The lowest energy per electron in the attractive Hubbard model on the frustrated diamond chain

Spin-½ electrons move on an infinite one-dimensional lattice with sites A, B and C in each cell. Each cell's bonds, with the far end's cell offset in brackets, are of two types:
  α (sides): A–B, A–C, B–A(1), C–A(1)
  β (short diagonals): B–C
Coordination numbers are 4 for A, and 3 for B and C.

  H = −Σ_bonds t T_ij + Σ_sites U d_i,

with T_ij = Σ_σ (c†_iσ c_jσ + h.c.), n_i = n_i↑ + n_i↓ and d_i = n_i↑ n_i↓. Here t = 1 and U = −2. What is the least x = x_c for which H + xN ≥ 0 at every electron number N? Then −x_c is the infimum of the energy per electron.

Bounds are rounded outwards (lower ones down, upper ones up), and Lanczos's values of Δ up; a tiny safety margin can shift even round values. Percentages come from the printed bounds.

A lower bound on x_c. A pair of energy Δ shows that x_c ≥ −Δ/2. At wave number k the one-electron levels solve ε³ − (5 + 4 cos k)ε + 4 + 4 cos k = 0. Apply 3 c†_A↑ c†_A↓ + 2 c†_B↑ c†_B↓ + 2 c†_C↑ c†_C↓, summed over the cells R with phase exp(ikR) at k = 0, to the empty lattice. Lanczos's recursion from this state has the diagonal elements −2, −65/29, ≈0.047070, ≈−1.4124, ≈−1.4187 and squared couplings 232/17, ≈8.1223, ≈10.296, ≈5.7172. Numbers marked ≈ are rounded from exact fractions, which the later steps use. Two vectors give Δ = −123/58 − √(49/3364 + 232/17) ≤ −5.8168, and further ones −6.5078, −6.7659 and −6.8458.
A larger basis has every configuration, up to translation, that H reaches in a few steps from a pair within one site. With 113 of them, the lowest Δ is about −6.933 at k = 0, −6.887 at π/6, −6.751 at π/3, −6.526 at π/2, −6.220 at 2π/3, −5.841 at 5π/6 and −5.464 at π. At k = 0 the proved bounds are:
steps | configurations | x_c is at least
1 | 13 | 2.9606
2 | 23 | 3.2832
3 | 31 | 3.3858
4 | 41 | 3.4271
6 | 59 | 3.4556
9 | 85 | 3.4649
12 | 113 | 3.4666
One electron at k = 0 has energy at most −3.3722, so x_c ≥ 3.3722, which is no better.

An upper bound. Spread the terms of one cell of H + xN over equivalent places in a cluster operator h, or in several (I, II, …). The whole is then a positive sum of symmetric copies of these, so if the empty state is lowest in each, it is an exact ground state. The table has the least x for which this was proved, with each type of term's total shared equally and with the shares optimized. In equal sharing, each of several clusters counts once for every symmetric copy that it has per cell. The equivalent sites are B ~ C. Sites are named by position, so B1 is site B of cell 1.
row | sites | bonds | equal weights | optimized | excess over 3.4666 | seconds
(a) | B0 C0; A0 B0 | 1β; 1α | 4.001 | 3.904 | 13% | <0.1
(b) | A0 B0 C0 | 2α 1β | 3.763 | 3.763 | 8.6% | <0.1
(c) | A0 B0 C0 A1 | 4α 1β | 3.664 | 3.664 | 5.7% | <0.1
(d) | B0 C0 A1 B1 C1 | 4α 2β | 3.639 | 3.639 | 5.0% | <0.1
(e) | A0 B0 C0 A1 B1 | 5α 1β | 4.014 | 3.620 | 4.4% | 0.1
(f) | A0 B0 C0 A1 B1 C1 | 6α 2β | 3.847 | 3.589 | 3.5% | 0.3
(g) | A0 B0 C0 A1 B1 C1 A2 | 8α 2β | 3.771 | 3.560 | 2.7% | 0.7
(h) | B0 C0 A1 B1 C1 A2 B2 C2 | 8α 3β | 3.757 | 3.551 | 2.4% | 2
(i) | A0 B0 C0 A1 B1 C1 A2 B2 | 9α 2β | 3.915 | 3.545 | 2.3% | 5

Row (a), with sites numbered from 1 as listed, has bonds β 12 in I and α 12 in II. At x = 3.91, take
  h on I = −T_12 − 0.262(d_1 + d_2)/2 + 2.071(n_1 + n_2)/2.
  h on II = −4 T_12 − 2 d_1 − 3.738 d_2 + 3.91 n_1 + 5.749 n_2.
With 1, 2, … electrons the lowest levels are all positive: about 0.04, 0.004, 1.98, 3.88 on I; 0.73, 0.01, 7.62, 13.58 on II. So x_c ≤ 3.91. The table's 3.904 has a separate certificate, not shown, with less rounded coefficients.

Row (b) has bonds α 12 13, β 23. At x = 3.77, take
  h = −4(T_12 + T_13)/2 − T_23 − 2 d_1 − 4(d_2 + d_3)/2 + 3.77 n_1 + 7.54(n_2 + n_3)/2.
The levels are all positive: about 0.40, 0.01, 4.19, 7.32, 12.48, 16.62. So x_c ≤ 3.77. The table's 3.763 has a separate certificate.

Row (d) has bonds α 13 23 34 35, β 12 45. At x = 3.64, take
  h = −4(T_13 + T_23 + T_34 + T_35)/4 − (T_12 + T_45)/2 − 2 d_3 − 4(d_1 + d_2 + d_4 + d_5)/4 + 3.64 n_3 + 7.28(n_1 + n_2 + n_4 + n_5)/4.
The levels are all positive: about 0.17, 0.002, 1.13, 1.93, 3.87, 5.25, 7.19, 8.58, 12.75, 15.84. So x_c ≤ 3.64. The table's 3.639 has a separate certificate.

Row (f) has bonds α 12 13 24 34 45 46, β 23 56. At x = 3.59, take
  h = −0.248(T_12 + T_13)/2 − 2(T_24 + T_34)/2 − 1.752(T_45 + T_46)/2 − 0.673 T_23 − 0.327 T_56 + 0.191 d_1 − 2.191 d_4 − 2.468(d_2 + d_3)/2 − 1.532(d_5 + d_6)/2 + 0.065 n_1 + 3.525 n_4 + 4.317(n_2 + n_3)/2 + 2.863(n_5 + n_6)/2.
The levels are all positive: about 0.007, 0.001, 0.12, 0.38, 1.48, 2.28, 3.75, 4.79, 7.15, 8.84, 12.77, 15.54. So x_c ≤ 3.59. The table's 3.589 has a separate certificate.

Row (i) is best, and equal weights reach only 3.639. Result: 3.4666 ≤ x_c ≤ 3.545. So no larger complex can lie more than 0.0784 per electron below the best of the trial states. The upper bound comes from row (i), by a separate certificate that is not shown.